Temple and Schur bounds for Mn₅ as a 5-site fragment of the triangular lattice

All 5 sites are Mn²⁺ (s = 5/2). H = Σ J Sᵢ·Sⱼ over 6 bonds (model values, cm⁻¹):
J = 5 on 1–2, 4–5
J = 4 on 2–3, 2–4, 3–5
J = 1 on 3–4
Bound E(S), the lowest energy of total spin S, and find the ground state's spin.

Bounds are rounded outwards (lower ones down, upper ones up), and the squared elements w and the terms of Schur's sum are rounded up. Errors and differences come from the printed numbers.

With S(…) summing spins, H is H₀ = S₃·S₄ + 4 S(3,4)·S₅ + 4 S(1,3,4,5)·S₂ plus V = S₁·S₂ − 4 S₂·S₅ + S₄·S₅. If S(3,4), S(3,4,5) and S(1,3,4,5) have spins a, b and c, H₀ has Kambe's levels ε = −1.5 a(a+1) + 2 b(b+1) − 2 c(c+1) + 2 S(S+1) − 43.75. Piece by piece,
  S₁·S₂ ≥ −(5/2)×(5/2 + 1) = −8.75
  −4 S₂·S₅ ≥ −4×(5/2)×(5/2) = −25
  S₄·S₅ ≥ −(5/2)×(5/2 + 1) = −8.75
So V ≥ −8.75 − 25 − 8.75 = −42.5.

By Weyl, a sector's nth level is at least its nth ε − 42.5; ρ is this bound for n = 2. Its first Kambe state has ⟨H⟩ = η ≥ E, where each bond of V adds J × projection factors × the dot product of the groups it joins. V's squared elements w to other states follow from 6j symbols, and only nonzero ones are listed. Temple gives E ≥ η − Σw/(ρ − η) if η < ρ. The Schur complement gives E ≥ L if L < ρ and Σ w/(ε − 42.5 − L) ≤ η − L.

S = 5/2, 111 multiplets: (a, b, c) = (5, 5/2, 5) at ε = −113.75, (5, 7/2, 5) at −99.75, (4, 5/2, 5) at −98.75, (5, 5/2, 4) at −93.75, …
  η = −113.75 + 1×(1/2)×(−15) − 4×(−5/14)×(−15) + 1×(1/2)×(−15) = −4205/28, between −150.179 and −150.178, and ρ = −142.25.
  To (5, 7/2, 5) at −99.75: w = 4²×675/196 < 55.11
  To (4, 5/2, 5) at −98.75: w < 1.91
  To (5, 5/2, 4) at −93.75: w = (7×1 − 5×4)²×275/7056 < 6.587
  To (5, 7/2, 4) at −79.75: w = 4²×25/588 < 0.6803
  Temple: E ≥ −150.179 − 64.2873/7.928 ≥ −158.29, worse than Weyl's −156.25.
  Schur: L = −155.01 works, as 55.11/12.76 + 1.91/13.76 + 6.587/18.76 + 0.6803/32.76 ≤ 4.319 + 0.139 + 0.352 + 0.021 = 4.831 ≤ 4.831.

S = 3/2, 84 multiplets: (a, b, c) = (5, 5/2, 4) at ε = −103.75, (4, 3/2, 4) at −98.75, (5, 7/2, 4) at −89.75, (4, 5/2, 4) at −88.75, …
  η = −103.75 + 1×(1/2)×(−25/2) − 4×(−5/14)×(−25/2) + 1×(1/2)×(−15) = −1895/14, between −135.3572 and −135.3571, and ρ = −141.25.
  To (5, 7/2, 4) at −89.75: w = 4²×20625/3136 < 105.23
  To (4, 5/2, 4) at −88.75: w < 1.9098
  To (5, 5/2, 3) at −87.75: w = (7×1 − 5×4)²×75/1372 < 9.2384
  To (5, 7/2, 3) at −73.75: w = 4²×2025/21952 < 1.476
  Temple fails, as η ≥ ρ.
  Schur: L = −144.67 works, as 105.23/12.42 + 1.9098/13.42 + 9.2384/14.42 + 1.476/28.42 ≤ 8.4727 + 0.1424 + 0.6407 + 0.052 = 9.3078 ≤ 9.3128.

S = 7/2, 120 multiplets: (a, b, c) = (5, 7/2, 6) at ε = −109.75, (5, 5/2, 5) at −99.75, (4, 7/2, 6) at −94.75, (5, 9/2, 6) at −91.75, …
  η = −109.75 + 1×(5/12)×(−35/2) − 4×(−11/108)×(−35/2) + 1×(1/2)×(−23/2), between −129.922 and −129.921, and ρ = −142.25.
  To (5, 5/2, 5) at −99.75: w = 4²×975/176 < 88.64
  To (4, 7/2, 6) at −94.75: w = 4
  To (5, 9/2, 6) at −91.75: w = 4²×15925/5832 < 43.69
  To (5, 7/2, 5) at −85.75: w = (63×1 − 11×4)²×325/513216 < 0.2287
  To (5, 9/2, 5) at −67.75: w = 4²×3185/128304 < 0.3972
  Temple fails, as η ≥ ρ.
  Schur: L = −148.24 works, as 88.64/5.99 + 4/10.99 + 43.69/13.99 + 0.2287/19.99 + 0.3972/37.99 ≤ 14.798 + 0.364 + 3.123 + 0.012 + 0.011 = 18.308 ≤ 18.318.

S = 1/2, 45 multiplets: (a, b, c) = (5, 5/2, 3) at ε = −93.75, (4, 3/2, 3) at −88.75, (3, 1/2, 3) at −82.75, (5, 5/2, 2) at −81.75, …
  η = −93.75 + 1×(1/2)×(−10) − 4×(−5/14)×(−10) + 1×(1/2)×(−15) = −3375/28, between −120.536 and −120.535, and ρ = −131.25.
  To (5, 5/2, 2) at −81.75: w = (7×1 − 5×4)²×27/784 < 5.821
  To (5, 7/2, 3) at −79.75: w = 4²×1875/196 < 153.1
  To (4, 5/2, 3) at −78.75: w < 1.91
  To (5, 7/2, 2) at −67.75: w = 4²×15/196 < 1.225
  Temple fails, as η ≥ ρ.
  Schur: L = −134.17 works, as 5.821/9.92 + 153.1/11.92 + 1.91/12.92 + 1.225/23.92 ≤ 0.587 + 12.844 + 0.148 + 0.052 = 13.631 ≤ 13.634.

Diagonalization certifies −151.9411 ≤ E(5/2) ≤ −151.9410. Errors from that upper end, relative to η − E ≈ −150.178 + 151.941 = 1.763, with Schur and Ritz keeping the lowest Kambe states exactly:
  Weyl: ≥ −156.25 (244%)
  Temple: ≥ −158.29 (360%)
  1 state: ≥ −155.01 (174%), ≤ −150.178 (100%)
  2 states: ≥ −152.16 (12%), ≤ −151.79 (8.6%)
  3 states: ≥ −152.07 (7.3%), ≤ −151.845 (5.4%)
  5 states: ≥ −152.06 (6.7%), ≤ −151.868 (4.1%)
  9 states: ≥ −151.9435 (0.14%), ≤ −151.9390 (0.11%)
  16 states: ≥ −151.9426 (0.091%), ≤ −151.9396 (0.079%)
Second-order perturbation theory, −150.178 − 55.11/14 − 1.91/15 − 6.587/20 − 0.6803/34 ≈ −154.59, is too low by 150% of η − E.

For other spins Weyl gives E(9/2) ≥ −144.25 from (5, 9/2, 7), E(11/2) ≥ −132.25 from (5, 11/2, 8), E(13/2) ≥ −116.25 from (5, 13/2, 9), and no less for the rest. So S = 5/2 is lowest, by between −148.24 + 151.941 = 3.701 and −135.3571 + 151.9411 = 16.584 cm⁻¹.